CH₃ torsion in (Z)-1-iodopropene: the A–E splitting

The CH₃ group of (Z)-1-iodopropene (SMILES C/C=C\I) turns about its C–C bond. In cm⁻¹, on 2π-periodic functions,

H = −5.37 d²/dφ² + V, V = 173(1 − cos 3φ)/2 + 12(1 − cos 6φ)/2.

V was fitted to MP2/def2-TZVP energies along a relaxed scan, and F = 5.37 comes from the reduced moment of inertia; the rounded numbers define H.

H mixes the waves exp(imφ) only within a class of m modulo 3. Let E_A and E_E be the lowest levels for m ≡ 0 and m ≡ 1, and bound δ = E_E − E_A. All claims are about this model, not about experiment.

Bounds, including derived ones, are rounded outwards (lower ones down, upper ones up). Widths, ratios and the difference of two Ritz values come from the printed numbers.

With c = cos 3φ, V = 98.5 − 86.5c − 12c² ≥ 0. The positive function exp(bc) has local energy Hψ/ψ = V + 48.33(bc − b²(1 − c²)). At b = 0.9 that is 59.3527 − 43.003c + 27.1473c², least at c = 0.792, so by Barta's inequality both levels are at least 42.32.

In plane waves the diagonal is 5.37m² + 92.5, and m is coupled to m ± 3 by −43.25 and to m ± 6 by −3. For E_E keep the 3 waves m = −2, 1, 4, whose diagonal entries are 113.98, 97.87, 178.42. The lowest eigenvector of this block is about (0.556, 0.782, 0.280), and gives E_E ≤ 51.7.

Since V ≥ 0 and E_E ≤ 51.7, on the omitted waves H − E_E is at least the diagonal matrix 5.37m² − 51.7, which is 82.55 at m = −5, 211.43 at m = 7, 291.98 at m = −8 and 485.3 at m = 10, and larger beyond. Eliminating them (a Schur complement) therefore takes at most Σₘ H_am H_mb/(5.37m² − 51.7) from the block, as a matrix in a and b. The corners lose 43.25²/82.55 + 3²/291.98 = 22.691 at m = −2 and 43.25²/211.43 + 3²/485.3 = 8.8657 at m = 4; the off-diagonal entries beside them lose 1.57 and 0.614, and the diagonal loses 0.152 at m = 1. With 40.9 subtracted from its diagonal, the lowered block has the positive pivots 50.39, 16.95, 0.73. So E_E ≥ 40.9.

Keeping more waves of least |m| in each class gives:

waves | E_A | E_E | δ | width/final δ | time
1 | ≤ 92.5 | ≤ 97.9 | no bound | – | 2 ms
3 | [44.05, 49.94] | [40.9, 51.7] | [−10, 8] | 74 | 7 ms
5 | [46.36, 46.50] | [46.57, 46.85] | [0.07, 0.49] | 1.7 | 20 ms
7 | [46.3936, 46.3951] | [46.6356, 46.6394] | [0.2405, 0.2458] | 0.022 | 30 ms
9 | [46.3938060, 46.3938145] | [46.636140, 46.636167] | [0.242325, 0.242361] | 0.00015 | 50 ms
11 | [46.3938066, 46.3938067] | [46.6361427, 46.6361429] | [0.2423360, 0.2423363] | 1.2×10⁻⁶ | 70 ms

With 1 wave the omitted floor, 48.33 at |m| = 3, is not above the rounded upper bound 92.5, so E_A has no Schur bound. Barta's bound misses E_A by 4.1, or 17 times δ, and the Schur bound overtakes it with 3 waves. The two levels' brackets separate with 5 waves. The difference of two Ritz values is no bound: with 3 waves it is 1.8. For (Z)-1-iodopropene the splitting is 7.2650 to 7.2651 GHz, 0.0451 of the free rotor's value 5.37 cm⁻¹.

Changing one thing at a time:

change | waves | E_A | δ | lower end/0.2423360
CD₃ (F = 2.73) | 13 | [34.256, 34.257] | [0.009119, 0.009120] | 0.0376
CT₃ (F = 1.85) | 15 | [28.585, 28.586] | [0.0007868, 0.0007869] | 0.00325
cos 6φ term dropped | 9 | [42.259, 42.260] | [0.270541, 0.270544] | 1.12
coefficient 173 lowered to 150 | 9 | [43.304, 43.305] | [0.3623, 0.3624] | 1.50
coefficient 173 raised to 200 | 11 | [49.745, 49.746] | [0.1545, 0.1546] | 0.638

Without the term in cos 6φ H is Mathieu's operator with q = 173/48.33 ≈ 3.57956. The deep-well formula 289.98·√(2/π)·q^(3/4)·exp(−4√q) gives 0.3112, which is 1.15 times the certified 0.270541.

Gaps and ratios use the printed bounds unless stated. Intermediate decimals and uncertified values are each rounded from full precision. The final splitting is the row with 11 waves.